5 + 4 unequal charges on the sphere S² with the Coulomb repulsion 1/r

9 classical particles lie on the unit sphere in ℝ³: 5 of kind A with charge q = 1 and 4 of kind B with charge q = 2. A pair at chord distance r has the energy qq′ times 1/r. Enclose the lowest total energy E₀.

Bounds are rounded outwards (lower ones down, upper ones up). Unless stated otherwise, gaps come from the printed bounds.

With t = x·y = 1 − r²/2, two unit charges have f(t) = 1/(2 − 2t)^(1/2). The zonal polynomials of S² are P₁ = t, P₂ = (3t² − 1)/2, P₃ = (5t³ − 3t)/2, P₄ = (35t⁴ − 30t² + 3)/8, … By the addition theorem, Σ_ij z_i z_j P_k(t_ij) ≥ 0 for any weights z.

First take z = q. Then any h = Σ c_k P_k ≤ f with c₁, c₂, … ≥ 0 gives E₀ ≥ [169c₀ − 21h(1)]/2, as Σq = 13 and Σq² = 21. That is the Delsarte–Yudin problem for M = 169/21 ≈ 8.048 equal particles. If their low multipoles vanished, a particle's partners would have Σ t^j = M⟨t^j⟩ − 1, with the uniform average ⟨t^j⟩, that is −1, 1.6825, −1, 0.6095, … The best h of degree m touches f at the nodes t of their Gauss or Radau rule, with weights w, and proves 10.5 Σ w f. The table uses the unrounded t and w.
m | t (w) | f(t) | lower bound
1 | −0.142 (7.05) | 0.6617 | 48.96
2 | −1 (1.61), 0.113 (5.43) | 0.5000, 0.7507 | 51.307
3 | −0.726 (2.75), 0.232 (4.3) | 0.5382, 0.8070 | 51.952

A single h touches f at the same t for all pairs, whatever their charges. Instead give pairs of the kinds a and b their own h_ab = c_ab + Σ G_k[a, b] P_k ≤ f. If the matrices G_k are positive semidefinite, each multipole term T_k = ½ Σ_ij q_i q_j G_k[a_i, a_j] P_k(t_ij) is nonnegative, and E is a constant plus Σ_pairs qq′(f − h_ab) + Σ T_k. A certificate of degree 3, checked in interval arithmetic, is
h_AA = 0.82057 + 0.5185 P₁ + 0.2707 P₂ + 0.1065 P₃
h_AB = 0.80402 + 0.4581 P₁ + 0.2031 P₂ + 0.0584 P₃
h_BB = 0.78324 + 0.4048 P₁ + 0.1524 P₂ + 0.0321 P₃
The G_k pass an exact positivity test, with determinants 3.3×10⁻⁵, 5.1×10⁻⁶, 8.1×10⁻⁶. The constant is qq′c_ab for each pair, less ½q² Σ_k G_k[a, a] for each particle:
E₀ ≥ 10 × 0.82057 + 40 × 0.80402 + 24 × 0.78324 − 2.5 × 0.8957 − 8 × 0.5893 = 52.21061.

Semidefinite programs give the best certificates. The middle columns are the dual optimum's nearest shell with at least 0.05 partners, as t (partners), and are uncertified.
degree | A around A | A around B | B around B | lower bound | seconds
1 | −0.034 (4) | −0.122 (5) | −0.218 (3) | 49.03 | 0.1
2 | 0.275 (3.61) | 0.141 (3.4) | −0.016 (2.67) | 51.441 | 0.1
3 | 0.47 (2.02) | 0.27 (3.13) | 0.035 (2.04) | 52.2132 | 0.1
4 | 0.469 (2.19) | 0.281 (2.85) | 0.042 (2.2) | 52.2403 | 0.2
7 | 0.464 (1.74) | 0.283 (3.26) | 0.052 (1.81) | 52.2464 | 0.3
14 | 0.464 (1.75) | 0.283 (3.25) | 0.052 (1.82) | 52.2465 | 0.5

The best of 800 numerical descents (point group C4v) has its nearest pairs in these ranges (up to four in a row).
pairs | t (partners) | energy of all such pairs
A around A | 0.52 (1.6), 0.05 (0.8), −0.72 (1.6) | 7.70229
A around B | 0.28 to 0.27 (3), −0.67 (2) | 28.64075
B around B | 0.08 (2), −0.85 (1) | 15.93290
So 52.2465 ≤ E₀ ≤ 52.2760. Relative to the correlation energy (the 21.72 saved over random positions), the gap is 1.5% with a single h of degree 3, and with matrices 15% at degree 1, 3.8% at 2, 0.29% at 3, 0.16% at 4, 0.14% at 7 and 0.14% at 14.

From unrounded values, the last gap comes from f − h on AA pairs (60%), T₅ (14%), T₄ (13%), f − h on BB pairs (5%) and other terms, each no larger (8% in all). In the degree-14 certificate, the top eigenvectors of G₁, G₂, …, times the charges, weight a B 1.74, 1.43, 1, 0.3 times as much as an A, against the charge ratio 2.